A particle in a polyiamond of 33 triangles

·· ·· ·· ·· ·· ·· ·· ▲A ··
·· ▼B ▲C ·· ▲D ·· ▲E ▼F ▲G
▼H ▲I ▼J ▲K ▼L ▲M ▼N ▲O ▼P
▲Q ▼R ▲S ▼T ▲U ▼V ▲W ▼X ··
▼Y ▲Z ▼a ▲b ▼c ▲d ▼e ▲f ··
·· ▼g ·· ·· ·· ·· ·· ·· ··

These equilateral triangles of side 1 are joined along their common edges. Bound the lowest eigenvalue λ₁ of the continuum −∇² with hard walls. How much must be known about the higher levels?

Bounds are rounded outwards (lower ones down, upper ones up), and the tabulated levels μ are rounded down and Ritz values up. Gaps come from the printed bounds.

The area is 33√3/4, so Faber–Krahn gives λ₁ ≥ 1.271. Along the three lattice directions, chord lengths ℓ are at most (5, 5, 4) in M; (5, 4, 4) in K, L, U, V and c; (4, 4, 4) in T, W, d and e. Each chord costs at least π²/ℓ², |∇ψ|² is 2/3 of the three squared derivatives' sum, and no triangle, listed or not, has a smaller Σ1/ℓ² than the first, so λ₁ ≥ (2π²/3)(1/25 + 1/25 + 1/16) ≥ 0.9376.

Crouzeix–Raviart functions are linear on each triangle and match only at edge midpoints. Their lowest level μ obeys μu = 16u − 4s, where s sums u over the other edges of an edge's two triangles. By Collatz–Wielandt, the largest s/u for any positive u on the 39 inner edges bounds μ from below:

edge | u | s | s/u ≤
AF | 6 | 13 + 8 = 21 | 3.500
BC | 11 | 39 | 3.546
CJ | 39 | 11 + 54 + 73 = 138 | 3.539
DL | 42 | 78 + 74 = 152 | 3.620
EF | 13 | 6 + 33 + 8 = 47 | 3.616
EN | 33 | 13 + 64 + 41 = 118 | 3.576
FG | 8 | 6 + 13 + 9 = 28 | 3.500
GP | 9 | 8 + 22 = 30 | 3.334
HI | 30 | 54 + 53 = 107 | 3.567
IJ | 54 | 39 + 30 + 53 + 73 = 195 | 3.612
IR | 53 | 30 + 54 + 39 + 69 = 192 | 3.623
JK | 73 | 39 + 54 + 78 + 93 = 264 | 3.617
KL | 78 | 42 + 73 + 93 + 74 = 282 | 3.616
KT | 93 | 73 + 78 + 90 + 96 = 337 | 3.624
LM | 74 | 42 + 78 + 64 + 83 = 267 | 3.609
MN | 64 | 33 + 74 + 83 + 41 = 231 | 3.610
MV | 83 | 74 + 64 + 90 + 72 = 300 | 3.615
NO | 41 | 33 + 64 + 22 + 29 = 148 | 3.610
OP | 22 | 9 + 41 + 29 = 79 | 3.591
OX | 29 | 41 + 22 + 41 = 104 | 3.587
QR | 39 | 53 + 17 + 69 = 139 | 3.565
QY | 17 | 39 + 21 = 60 | 3.530
RS | 69 | 53 + 39 + 90 + 67 = 249 | 3.609
ST | 90 | 93 + 69 + 67 + 96 = 325 | 3.612
Sa | 67 | 69 + 90 + 41 + 42 = 242 | 3.612
TU | 96 | 93 + 90 + 90 + 75 = 348 | 3.625
UV | 90 | 83 + 96 + 75 + 72 = 326 | 3.623
Uc | 75 | 96 + 90 + 44 + 42 = 272 | 3.627
VW | 72 | 83 + 90 + 41 + 46 = 260 | 3.612
WX | 41 | 29 + 72 + 46 = 147 | 3.586
We | 46 | 72 + 41 + 31 + 22 = 166 | 3.609
YZ | 21 | 17 + 41 + 18 = 76 | 3.620
Za | 41 | 67 + 21 + 18 + 42 = 148 | 3.610
Zg | 18 | 21 + 41 = 62 | 3.445
ab | 42 | 67 + 41 + 44 = 152 | 3.620
bc | 44 | 75 + 42 + 42 = 159 | 3.614
cd | 42 | 75 + 44 + 31 = 150 | 3.572
de | 31 | 46 + 42 + 22 = 110 | 3.549
ef | 22 | 46 + 31 = 77 | 3.500

So μ ≥ 16 − 4×272/75 = 112/75, from Uc. Liu's bound 1/λ₁ ≤ 1/μ + (0.1893h)² allows for what such functions miss on triangles of side h. With h = 1 it gives λ₁ ≥ 1.417. From above, take a continuous piecewise linear ψ with these values on the lattice with h = 1/2, where dots lie on the wall:

                                 ·
                               ·   ·
     ·   ·   ·       ·       ·   1   ·
       ·   1   ·   ·   ·   ·   2   1   ·
 ·   ·   ·   3   ·   4   ·   4   3   1   ·
   ·   3   7   9  10  10   8   6   3   ·
     ·   8  13  16  16  14  10   5   ·
   ·   6  12  16  18  17  13   7   ·
 ·   4   9  13  15  15  13   8   ·
   ·   4   7   8   9   8   6   3   ·
     ·   2   ·   ·   ·   ·   ·   ·   ·
       ·   ·
         ·

With Σψ² = 4111 and Σψψ′ = 10840 over neighbouring pairs, λ₁ ≤ 32(12333 − 10840)/(12333 + 10840) ≤ 2.062. On finer meshes, the same two methods give:

h | edges | μ | lower | upper | gap/upper | time
1/2 | 177 | 1.7556 | 1.728 | 2.051 | 16% | 20 ms
1/4 | 750 | 1.8317 | 1.824 | 1.942 | 6.1% | 30 ms
1/8 | 3084 | 1.861 | 1.859 | 1.905 | 2.4% | 90 ms
1/16 | 12504 | 1.873 | 1.872 | 1.891 | 1.0% | 1.0 s (also bounding λ₂ to λ₅)

The finest mesh also proves λ₂ ≥ ρ = 3.56. For a normalized trial state u of energy Λ < ρ and a field σ with div σ = −Λu, let η² = ∫|σ − ∇u|². Lehmann–Goerisch gives 1/λ₁ ≤ 1/Λ + ρη²/(Λ²(ρ − Λ)).

degree | triangles | η² | lower | upper Λ | gap/upper | time
2 | 132 | 0.0325 | 1.837 | 1.905 | 3.6% | 30 ms
4 | 132 | 0.0083 | 1.869 | 1.887 | 0.95% | 40 ms
2 | 252, graded | 0.0045 | 1.8761 | 1.8857 | 0.51% | 30 ms
4 | 372, graded | 3.92×10⁻⁵ | 1.881665 | 1.881749 | 0.0045% | 80 ms

Keep degree 4 without grading, whose lowest Ritz values are 1.887, 3.580, 5.279 and 5.793. With n states, ρ must bound level n + 1 and exceed the n-th of these.

n | source of ρ | ρ | λ₁ ≥ | gap/1.887
1 | two equal discs (Krahn–Szegő) | 2.54 | 1.855 | 1.7%
1 | h = 1/2 | 3.28 | 1.867 | 1.1%
1 | h = 1/4 | 3.47 | 1.868 | 1.0%
1 | h = 1/16 | 3.56 | 1.869 | 0.95%
2 | h = 1/16 | 5.25 | 1.873 | 0.74%
4 | h = 1/16 | 7.60 | 1.875 | 0.64%